Ground-space overlaps and the gap of a qubit chain with a matrix-product ground state

On an infinite chain with the states |0⟩, |1⟩, Ω has amplitudes ⋯A(s₁)A(s₂)⋯, where
A(0) = [[2,2], [−1,3]]
A(1) = [[1,3], [2,−2]]
In H = Σhᵢ, each h projects 3 adjacent sites on the kernel of their density matrix in Ω. Bound the bulk gap Δ.

All bounds are rounded outwards (lower ones down, upper ones up). Percentages come from the printed bounds.

The entries of A(s₁)A(s₂)A(s₃) give the 3-site states that occur in Ω:
(1,1): −6|000⟩ + 22|001⟩ + 10|010⟩ + 10|011⟩ − 13|100⟩ + 21|101⟩ + 17|110⟩ + |111⟩
(1,2): 34|000⟩ − 14|001⟩ + 18|010⟩ + 14|011⟩ + 31|100⟩ − 25|101⟩ + 5|110⟩ + 27|111⟩
(2,1): −17|000⟩ + 9|001⟩ + 19|010⟩ − 13|011⟩ + 14|100⟩ + 2|101⟩ − 14|110⟩ + 18|111⟩
(2,2): 11|000⟩ − 29|001⟩ − 17|010⟩ + 33|011⟩ + 6|100⟩ + 22|101⟩ + 26|110⟩ − 26|111⟩
They span 4 of 8 dimensions. Products of length 2 span all 2×2 matrices and 3 sites have exactly 4 zero-energy states. So on any longer stretch those differ only by their end indices, and Ω is the infinite chain's only one.

Lower bounds. Let εₘ be the least nonzero level of m consecutive terms with open ends. Terms more than 2 apart commute, so their products are ≥ 0, and ‖h‖ ≤ 1. Squaring the block and adding its translates, as Knabe did, then gives Δ ≥ (mεₘ − 2²)/(m − 2), which no length below makes positive. A semidefinite program also finds a γ for which H² − γH splits into positive m-term pieces and positive distant products, so Δ ≥ γ.
m | largest matrix | εₘ ≥ | unknowns in the program | γ | seconds
3 | 32 | 0.3340 | 78 | 0.189 | 0.02
4 | 64 | 0.2749 | 406 | 0.221 | 0.1
5 | 128 | 0.2508 | 1830 | 0.2370 | 2
6 | 256 | 0.2412 | 7750 | 0.2430 | 77
7 | 512 | 0.2379 | – | not run | 0.3
8 | 1024 | 0.2373 | – | not run | 1

The transfer map E(X) = ΣA(s)XA(s)ᵀ is [[5,7,7,13], [0,4,4,0], [0,4,4,0], [5,−7,−7,13]] on X₁₁,X₁₂,X₂₁,X₂₂. From x²(x − 8)(x − 18) = 0 its top eigenvalue is λ = 18, with left eigenvector L = [[25,−28], [−28,65]] and right R = diag(1, 1). The next in modulus is 8, so the correlation length is 1.23.

Inner products of n-site ground states are entries of Eⁿ:
E²: [[90,0,0,234], [0,32,32,0], [0,32,32,0], [90,−112,−112,234]]
E³: [[1620,−1008,−1008,4212], [0,256,256,0], [0,256,256,0], [1620,−1904,−1904,4212]]
E⁴: [[29160,−26208,−26208,75816], [0,2048,2048,0], [0,2048,2048,0], [29160,−33376,−33376,75816]]
They fix δ = ‖G_XY G_YZ − G_XYZ‖, where G projects on the zero-energy states of adjacent stretches X, Y, Z. Following Fannes, Nachtergaele and Werner, cover the chain by blocks XY of m terms, s = |X| = |Z| sites apart. Each is at least εₘ(1 − G), and those projectors add up to an operator with gap at least 1 − 2δ. Averaging over the s placements gives Δ ≥ (s/m)εₘ(1 − 2δ):
3+2+3 sites: δ ≤ 0.516, no bound
3+3+3 sites: δ ≤ 0.249, Δ ≥ (3/4)·0.2749·0.502 ≥ 0.103
4+3+4 sites: δ ≤ 0.224, Δ ≥ (4/5)·0.2508·0.552 ≥ 0.110
4+4+4 sites: δ ≤ 0.102, Δ ≥ (4/6)·0.2412·0.796 ≥ 0.127
5+4+5 sites: δ ≤ 0.094, Δ ≥ (5/7)·0.2379·0.812 ≥ 0.137
5+5+5 sites: δ ≤ 0.042, Δ ≥ (5/8)·0.2373·0.916 ≥ 0.135
Nachtergaele's martingale method instead sorts an excitation by the leftmost site Z at which it leaves the ground space. If YZ has n sites and m terms, X is infinite and δ√n < 1, then Δ ≥ εₘ(1 − δ√n)²/m:
∞+4+1 sites: δ ≤ 0.113, δ√5 ≤ 0.253, Δ ≥ 0.3340·0.747²/3 ≥ 0.0621
∞+5+1 sites: δ ≤ 0.0522, δ√6 ≤ 0.128, Δ ≥ 0.2749·0.872²/4 ≥ 0.0522
∞+6+1 sites: δ ≤ 0.0237, δ√7 ≤ 0.063, Δ ≥ 0.2508·0.937²/5 ≥ 0.0440
∞+7+1 sites: δ ≤ 0.0107, δ√8 ≤ 0.031, Δ ≥ 0.2412·0.969²/6 ≥ 0.0377
∞+8+1 sites: δ ≤ 0.00474, δ√9 ≤ 0.015, Δ ≥ 0.2379·0.985²/7 ≥ 0.0329
∞+9+1 sites: δ ≤ 0.00211, δ√10 ≤ 0.007, Δ ≥ 0.2373·0.993²/8 ≥ 0.0292

One site has density matrix [[313,−272], [−272,497]]/810. A single mode Σₓe^(ikx)(Oₓ − ⟨O⟩)Ω is orthogonal to Ω, so Δ is at most its energy f/S, where f and S are the Fourier sums over all x of ⟨O₀†HOₓ⟩ and of the connected Cₓ = ⟨O₀†Oₓ⟩. Cₓ and S come from unrounded values. Leaving out each O that repeats a bound:
O | ⟨O⟩ | C₀, C₁, C₂ | f | k | S | Δ ≤
|0⟩⟨0| | 313/810 | 0.237, −0.0104, 0.0205 | 0.461 − 0.00696 cos k + 0.0422 cos 2k | 0 | 0.290 | 1.72
|0⟩⟨1| | −136/405 | 0.501, 0.0771, 0.0205 | 0.8359 + 0.07845 cos k − 0.01059 cos 2k | 0 | 0.7288 | 1.25
|1⟩⟨0| | −136/405 | 0.274, 0.0771, 0.0205 | 0.504 + 0.131 cos k − 0.0123 cos 2k | 0 | 0.502 | 1.25
Optimizing a plane wave of one tensor that replaces the A's on 1, 2, 3, 4, 5, 6 sites (4, 8, 16, 32, 64, 128 parameters, 0.08 s) gives Δ ≤ 0.2492, 0.2477, 0.2472, 0.2470, 0.2469, 0.2469 at k = 0.

So 0.2430 ≤ Δ ≤ 0.2469, a width of 1.6% of the upper bound. Overlapping blocks reach 55% of the upper bound, and the martingale method 25%.